Spin conditions in density-matrix bounds: NiS⁺, (11e, 7o)

The bond length is set to 2.02 Å. H is the Coulomb Hamiltonian of 11 electrons in the 7 natural orbitals of a CASSCF/cc-pVDZ solution, averaged equally over ²B₁ and ⁴A₁, with 16 inner orbitals (10 a₁, 3 b₁, 3 b₂) kept full. This finite model is defined by its integrals in double precision, and its lower bounds say nothing about the continuum.

Orbitals (C2v labels; main atomic weights):
1 (a₁): Ni 3dδ
2 (a₁): σ*; S 3p 63%, Ni 3d 30%
3 (b₁): Ni 3dπ
4 (b₂): π; Ni 3d 80%, S 3p 20%
5 (a₂): Ni 3dδ
6 (b₁): S 3pπ
7 (b₂): π*; S 3p 80%, Ni 3d 20%

The determinant Φ with occupations |2222210⟩ and unpaired spins up lies at −1903.7629 hartree. E is H's lowest doublet eigenvalue, in millihartree (mEh) from there, and −E will be called the correlation energy. How much does each way of imposing the spin tighten the lower bound, and can the bounds order the doublet and the quartet of this H?

Energy bounds are rounded outwards (lower ones down, upper ones up). The gaps and percentages that follow come from the printed numbers.

⟨H⟩ is linear in the one- and two-electron density matrices (the moments), so its minimum under conditions that every state obeys is a lower bound, here certified in interval arithmetic. The minimizing moments are called the optimum. With annihilators a, occupations n = a†a and their total N, ⟨B†B⟩ ≥ 0 for any linear combination B of monomials aa (D), a†a† (Q) or a†a (G). For aaa (T1) or a†aa (T2), the three-electron terms cancel in ⟨B†B + BB†⟩ ≥ 0. T2′ is ⟨B†B + CC†⟩ ≥ 0, where C is of type a†aa and B adds single annihilators to it.

Full CI (28 ²B₁ functions) gives a state Ψ with the leading weights |2222210⟩ 0.491, |2221211⟩ 0.351, |2220212⟩ 0.114, |2212220⟩ 0.021, |2211221⟩ 0.015, |1122212⟩ 0.0022 and occupations 1.997, 1.994, 1.962, 1.405, 1.996, 1.038, 0.608. With such a weight, Φ may lie well above the Hartree–Fock determinant, which would make relative gaps look smaller. Another doublet lies only about 3.2 mEh higher, so an optimum may resemble a mixture of states more than Ψ. Ψ proves E ≤ −332.07 and is numerically exact, so a lower bound's gap to that is its own slack. The lowest quartet (⁴A₁, led by |2222111⟩ 0.926, |2221112⟩ 0.065) is at most −331.89.

With only ⟨X(N − 11)⟩ = 0, for X = 1 or a†a, every spin is admitted. ⟨X(S_z − 1/2)⟩ = 0 admits every S ≥ 1/2. ⟨S²⟩ = 3/4 can also be put on spin-averaged moments. One can also fix ⟨S²⟩ together with any S_z of the doublet. In the top component, S_z = 1/2, which is Ψ's and has 6 ↑ and 5 ↓ electrons, ⟨S₋S₊⟩ = 3/4 − 1/2×3/2 = 0, so ⟨XS₊⟩ = 0 as well.

Lower bounds on E, with gaps over the correlation energy (– was not run):
imposed | moments | DQG | DQG+T1 | DQG+T1+T2′ | seconds | ⟨S²⟩ at DQG
no spin | 197 | −367.9 (11%) | −365.4 (10%) | −358.7 (8.0%) | 0.2/0.3/1.5 | 1.39
S², averaged | 197 | −364.2 (9.7%) | −363.1 (9.3%) | −358.1 (7.8%) | 0.2/0.4/1.5 | 0.75
S_z = 1/2 alone | 483 | −360.4 (8.5%) | −358.4 (7.9%) | – | 0.5/1.0 | 1.83
S², S_z = 1/2, S₊ | 483 | −355.1 (6.9%) | −353.4 (6.4%) | −347.22 (4.6%) | 0.5/1.1/5.6 | 0.75

The top component closes 28% of the averaged DQG gap.

With S_z = 1/2 alone, the DQG optimum breaks ⟨XS₊⟩ = 0 for X = a†₆↓a₆↑.
term of XS₊ | Ψ | that optimum
a†₁↑a†₆↓a₆↑a₁↓ | 0.000 | 0.002
a†₂↑a†₆↓a₆↑a₂↓ | 0.000 | 0.001
a†₃↑a†₆↓a₆↑a₃↓ | 0.000 | −0.089
a†₄↑a†₆↓a₆↑a₄↓ | −0.111 | −0.021
a†₅↑a†₆↓a₆↑a₅↓ | 0.000 | 0.085
n₆↓ − n₆↑n₆↓ | 0.053 | 0.247
a†₆↓a†₇↑a₇↓a₆↑ | 0.058 | 0.195
sum | 0.000 | 0.420

Even in the top component, the DQG optimum violates T1, for example on orbitals 3 [Ni 3dπ] and 6 [S 3pπ]. For B = a₆↓a₆↑a₃↓ (braces are anticommutators), {B†, B} = n₃↓n₆↑n₆↓ + (1−n₃↓)(1−n₆↑)(1−n₆↓) = 1 − n₃↓ − n₆↑ − n₆↓ + n₃↓n₆↑ + n₃↓n₆↓ + n₆↑n₆↓ has the mean 0.006 in Ψ, but −0.013 in that optimum. Alone, this inequality gains next to nothing.

There too, the DQG optimum violates T2, for example on orbitals 3 [Ni 3dπ], 6 [S 3pπ] and 7 [π*]. For B = a†₇↑a₆↓a₃↓, {B†, B} = n₃↓n₆↓(1−n₇↑) + (1−n₃↓)(1−n₆↓)n₇↑ = n₇↑ + n₃↓n₆↓ − n₃↓n₇↑ − n₆↓n₇↑ has the mean 0.002 in Ψ, but −0.021 in that optimum. Alone, this inequality gains next to nothing.

With averaged moments, the DQG optimum violates T1, for example on orbitals 4 [π] and 7 [π*]. For B = a₇↓a₇↑a₄↑, {B†, B} = n₄↑n₇↑n₇↓ + (1−n₄↑)(1−n₇↑)(1−n₇↓) = 1 − n₄↑ − n₇↑ − n₇↓ + n₄↑n₇↑ + n₄↑n₇↓ + n₇↑n₇↓ has the mean 0.005 in the averaged Ψ, but −0.035 in that optimum.

The quartet is bounded with averaged moments and ⟨S²⟩ = 15/4. With the top component's bounds and the two trial energies, that encloses its height above the doublet.
conditions | quartet ≥ | at least | at most
DQG | −343.49 | −343.49 − (−332.07) = −11.42 | −331.89 − (−355.1) = 23.21
DQG+T1 | −343.49 | −343.49 − (−332.07) = −11.42 | −331.89 − (−353.4) = 21.51
DQG+T1+T2′ | −341.64 | −341.64 − (−332.07) = −9.57 | −331.89 − (−347.22) = 15.33
No rung decides the order.